Freezing one spin at a time: a lower bound for an acyclic C₁₂H₁₄ dication in the Hubbard model

The neutral parent is C₁₂H₁₄, with the SMILES [CH2]C=CC(C=CC([CH2])=C)=CC=C. Its 12 carbons, numbered in that order, have one π orbital each, and the 11 bonds are 1–2–…–8, 10–11–12, 4–10 and 7–9. The Hamiltonian is H = −t Σ hᵢⱼ + U Σ nᵢ↑nᵢ↓, where hᵢⱼ = Σσ (c†ᵢσ cⱼσ + h.c.) hops along a bond. Here t = 1 and U = 1, so energies are in units of t.

We bound E₀, the lowest energy of this finite lattice model with 10 π electrons, from below using only 12×12 matrices.

Bounds are rounded outwards (lower ones down, upper ones up), unless marked “about”. Gaps and percentages come from the printed numbers.

The Hückel levels are ±2.107, ±1.772, ±1.414, ±1.086, ±0.493 and 0 (twice), so 10 free electrons close a shell below a gap of 0.493. Minimizing the one-body part and the interaction separately gives about −13.74. From above, the best determinant found gives −11.5739 and a Lanczos vector of spin 0 over 627,264 determinants gives E₀ ≤ −11.7918, a correlation energy of 0.2179.

Every multiplet has a state with five electrons of each spin. Write H = H↑ + H↓, where H↑ has the up spins' one-body terms and half of the interaction. The down electrons don't move in H↑ (a Falicov–Kimball model), so its minimum is found by freezing them on five atoms, raising those by 0.5, and filling the lowest five levels. H↓ has the same minimum. There are 792 patterns, in 322 symmetry classes, and all were bounded in interval arithmetic in 0.03 s. These are the lowest eight and the highest two. A bond is cut if just one of its ends holds a frozen electron.

frozen on | equivalent patterns | bonds cut | moving electrons there | energy ≥
{1, 3, 8, 9, 12} | 2 | 6 | 1.25 | −6.1566
{1, 3, 8, 9, 10} | 2 | 7 | 1.28 | −6.1492
{1, 3, 6, 8, 9} | 2 | 7 | 1.27 | −6.1225
{1, 3, 8, 10, 12} | 2 | 7 | 1.30 | −6.1133
{1, 3, 8, 9, 11} | 2 | 7 | 1.32 | −6.1094
{1, 6, 8, 9, 12} | 1 | 6 | 1.32 | −6.1077
{1, 3, 5, 8, 9} | 2 | 7 | 1.36 | −6.1023
{1, 3, 4, 8, 9} | 2 | 6 | 1.35 | −6.0996
{2, 5, 6, 7, 11} | 1 | 7 | 2.18 | −5.7028
{2, 4, 5, 6, 7} | 2 | 6 | 2.19 | −5.6996

With {1, 3, 8, 9, 12} frozen, the filled levels are −2.036, −1.644, −1.239, −0.937 and −0.300, and the next is 0.361. Before rounding, the filled levels add up to the table's first energy, so E₀ ≥ 2×(−6.1566) = −12.3132. That closes 73% of the distance from −13.74 to the upper bound and leaves 239% of the correlation energy.

Nothing yet makes the frozen and the moving electrons share one density, as the two spins do at Sᶻ = 0 in any multiplet. Adding Σ wᵢ(nᵢ↑ − nᵢ↓) to H↑ and subtracting it from H↓ leaves H unchanged, and keeps the halves mirror images. A moving electron now pays wᵢ and a frozen one −wᵢ. The table gives mean densities per spin and atom for the pattern above, each rounded on its own, and tuned values of w, with w₁ = 0.

equivalent atoms | frozen | moving | trial state | w
1, 12 | 1 | 0.27 | 0.40 | 0
2, 11 | 0 | 0.58 | 0.48 | 0.06
3, 10 | 1/2 | 0.36 | 0.39 | 0.01
4 | 0 | 0.55 | 0.48 | 0.07
5 | 0 | 0.52 | 0.48 | 0.06
6 | 0 | 0.52 | 0.49 | 0.06
7 | 0 | 0.57 | 0.46 | 0.07
8, 9 | 1 | 0.20 | 0.28 | −0.05

lowest patterns now | bonds cut | filled levels' sum ≥ | Σw over the pattern | energy ≥
{1, 4, 6, 8, 11} | 9 | −5.7924 | 0.14 | −5.9324
{2, 4, 6, 8, 11} | 10 | −5.7317 | 0.2 | −5.9317
{1, 3, 4, 6, 8} | 7 | −5.8415 | 0.09 | −5.9315
{1, 3, 5, 7, 8} | 7 | −5.8383 | 0.09 | −5.9283
{1, 3, 6, 8, 11} | 8 | −5.8483 | 0.08 | −5.9283
{2, 4, 6, 8, 10} | 8 | −5.7772 | 0.15 | −5.9272

So E₀ ≥ 2×(−5.9324) = −11.8648, and the gap shrinks by 86%, to 34% of the correlation energy. For other U and electron numbers N the same steps give:

U | N | a lowest pattern at w = 0 | bonds cut | E₀ ≥ | with tuned w | E₀ ≤ (determinant)
−4 | 10 | {2, 4, 6, 7, 11} | 10 | −27.121 | −26.872 | −24.805
0.5 | 10 | {1, 3, 8, 9, 12} | 6 | −12.982 | −12.732 | −12.655
2 | 10 | {1, 3, 8, 9, 12} | 6 | −11.220 | −10.494 | −9.500
4 | 10 | {1, 3, 8, 9, 12} | 6 | −9.754 | −8.878 | −6.693
8 | 10 | {1, 3, 8, 9, 12} | 6 | −8.313 | −7.481 | −4.748
16 | 10 | {1, 2, 8, 9, 12} | 4 | −7.302 | −6.823 | −4.102
1 | 8 | {1, 8, 9, 12} | 4 | −12.019 | −11.514 | −11.317
1 | 12 | {2, 4, 6, 8, 9, 11} | 11 | −11.529 | −11.529 | −10.973